The electric field gradient at S in triplet HOS⁺ from energy bounds alone

HOS⁺ lies in the yz plane, with z pointing from O to S and H on the +y side. It has O–H = 0.99 Å, O–S = 1.55 Å and ∠HOS = 124°. Ĥ is the Coulomb Hamiltonian of 10 electrons (14 more are frozen) in 8 orbitals: 7a′² 8a′² 2a″² 9a′² 10a′¹ 3a″¹ of Hartree–Fock (ROHF) in cc-pVDZ, and the 2 virtual combinations closest to the STO-3G space. Its rounded integrals define a finite-basis problem, not the continuum one. Energies are in mEh, with totals counted from E(ROHF) = −472.606 Eh. The spin-averaged Fock levels are 7a′ −1244 (57% on S), 8a′ −999 (50% on O), 2a″ −893, 9a′ −893, 10a′ −517 (92% on S), 3a″ −497 (86% on S), 11a′ 36 (56% on S) and 12a′ 267 (56% on H). Percentages are uncertified weights of orbitals on atoms and, below, of vectors in excitations i → a of the ROHF determinant (only the largest are listed).

ψ is the lowest of 768 ³A″ states (in Cs), and A is the electric field gradient at S, Σq(3x² − r²)/r⁵ over all other charges q, about that nucleus (in a.u.). Operators are projected on these states. Enclose ⟨A⟩ in ψ from the concavity of the lowest energy of Ĥ + λA, using a sharp floor under the second level and these trial states, found anew at each λ in fixed orbitals: configuration interaction truncated by excitation rank. Bounds are rounded outwards. Widths are taken from the printed bounds; other table entries, intermediate steps and diagnostics use unrounded values.

As exceptions, the worked example's bounds on ⟨A⟩, its δ, each λ* and ratios quoted in the text come from the printed numbers. The Ritz bound U is rounded up, and Temple's L down.

Shell by shell, ROHF gives 0.047 (nuclei and frozen electrons) + 2×0.025 (7a′) + 2×0.438 (8a′) − 2×0.512 (2a″) + 2×0.653 (9a′) + 2.186 (10a′) − 4.093 (3a″) ≈ −0.65. A's spectrum lies between A₋ = −9.1 and A₊ = 11.1. With ψ as a trial state, the lowest ³A″ level of Ĥ + λ(A + 0.7) obeys E₀(λ) ≤ E₀(0) + λ(⟨A⟩ + 0.7). So ⟨A⟩ is enclosed by a Ritz bound U ≥ E₀(0) and Temple's L = E − σ²/(β − E) ≤ E₀(±λ), where E and σ are a trial state's mean energy and spread. β is the second level (at λ = 0, 68% 9a′ → 10a′) rounded down, and is proved by an untimed Cholesky factorization after lifting the lowest state. λ is in mEh per a.u.

CISDT (453 functions) has U = −48.39. At λ = 10, L = −53.286 − 47.896²/(147 + 53.286) ≈ −64.74, so ⟨A⟩ ≥ −0.7 + (−64.74 + 48.39)/10 ≈ −2.4. At λ = −20, L = −52.746 − 40.991²/(145 + 52.746) ≈ −61.25, so ⟨A⟩ ≤ −0.7 + (−48.39 + 61.25)/20 ≈ 0.0.
λ | E | σ | β | L | ⟨A⟩
−100 | −494.73 | 160 | −185 | −577.09 | ≤ 4.6
−50 | −79.53 | 41.3 | −31 | −114.66 | ≤ 0.7
−20 | −52.75 | 41.0 | 145 | −61.25 | ≤ 0.0
−10 | −48.72 | 41.9 | 159 | −57.18 | ≤ 0.2
−5 | −48.01 | 42.8 | 165 | −56.61 | ≤ 1.0
0 | −48.39 | 44.0 | 167 | −57.38 | –
2 | −48.89 | 44.6 | 166 | −58.16 | ≥ −5.6
5 | −50.07 | 45.7 | 161 | −59.96 | ≥ −3.1
10 | −53.29 | 47.9 | 147 | −64.74 | ≥ −2.4
20 | −65.47 | 54.1 | 118 | −81.41 | ≥ −2.4
50 | −155.49 | 75.4 | 69 | −180.80 | ≥ −3.4

Summed over excited states, the uncertified curvature −E₀″(0) is χ = 2×1.40²/217 (68% 9a′ → 10a′) + 2×1.82²/247 (61% 2a″ → 3a″) + 2×0.887²/692 (47% 9a′ → 12a′) + … ≈ 0.0523. If the uncertainty δ = U − L(0) = 8.99 and χ stayed constant, ±λ would give a width of 2δ/λ + χλ, which is least, 1.9, at λ* = √(17.98/0.0523) ≈ 19. Of the actual 2.4, rounding aside, about 64% comes from the errors of L, 31% from curvature and the rest from the error of U. Upper bounds E cannot replace L: doing so at λ = ±0.2 would claim [−0.9029, −0.8926], and miss the true −0.9072.

For each trial space, trying round λ in a range set by λ*, the excitation gap and A's spread, and with the width in units of 0.254, the distance from ROHF's −0.653 to the uncertified true −0.907:
trial | dimension | ms each | δ | λ* | best λ tried | lower | upper | width
ROHF | 1 | <0.1 | 450 | 130 | 50, −20 | A₋ | A₊ | 80
CIS | 25 | 0.2 | 430 | 130 | 50, −20 | A₋ | A₊ | 80
CISD | 161 | 1 | 25 | 31 | ±20 | −3.9 | 0.9 | 19
CISDT | 453 | 11 | 9.0 | 19 | 10, −20 | −2.4 | 0.0 | 9.4
CISDTQ | 699 | 35 | 0.44 | 4.1 | ±5 | −1.15 | −0.69 | 1.8
CISDTQ5 | 765 | 46 | 0.0085 | 0.57 | ±0.5 | −0.938 | −0.877 | 0.24

From CISDT to CISDTQ5, δ shrinks 1100-fold and the width 39-fold. The ROHF value, −0.6532, is first excluded by CISDTQ, and CISDTQ5 proves that correlation in this space lowers ⟨A⟩ by 0.223 to 0.285 a.u. ⟨A⟩ is negative, as CISDTQ is the first to prove. Of the uncertified shift, −0.254, changes of occupation (chiefly 8a′ −0.020, 2a″ −0.020, 9a′ −0.028, 3a″ +0.019 and 11a′ +0.029) supply −0.013. The other −0.241 is off-diagonal, A_pq times the density matrix, with its largest terms from 2a″–3a″ (2×1.48×(−0.0675) ≈ −0.20), 8a′–11a′ (2×0.835×(−0.0369) ≈ −0.062) and 9a′–10a′ (2×0.391×0.0402 ≈ 0.031).

Varying O–S, with new orbitals but λ kept near its best value above, CISDTQ5 gives:
O–S | ROHF value | β − U | δ | λ | lower | upper
1.30 Å | −0.23 | 291 | 0.0043 | ±0.5 | −0.356 | −0.320
1.55 Å | −0.65 | 216 | 0.0085 | ±0.5 | −0.938 | −0.877
1.80 Å | −0.52 | 134 | 0.011 | ±0.5 | −1.184 | −1.097
2.10 Å | −0.12 | 72 | 0.0077 | ±0.5 | −0.952 | −0.853
2.50 Å | 0.27 | 50 | 0.0011 | ±0.2 | −0.286 | −0.264

So ⟨A⟩ is lower at 1.80 Å than at any other value shown.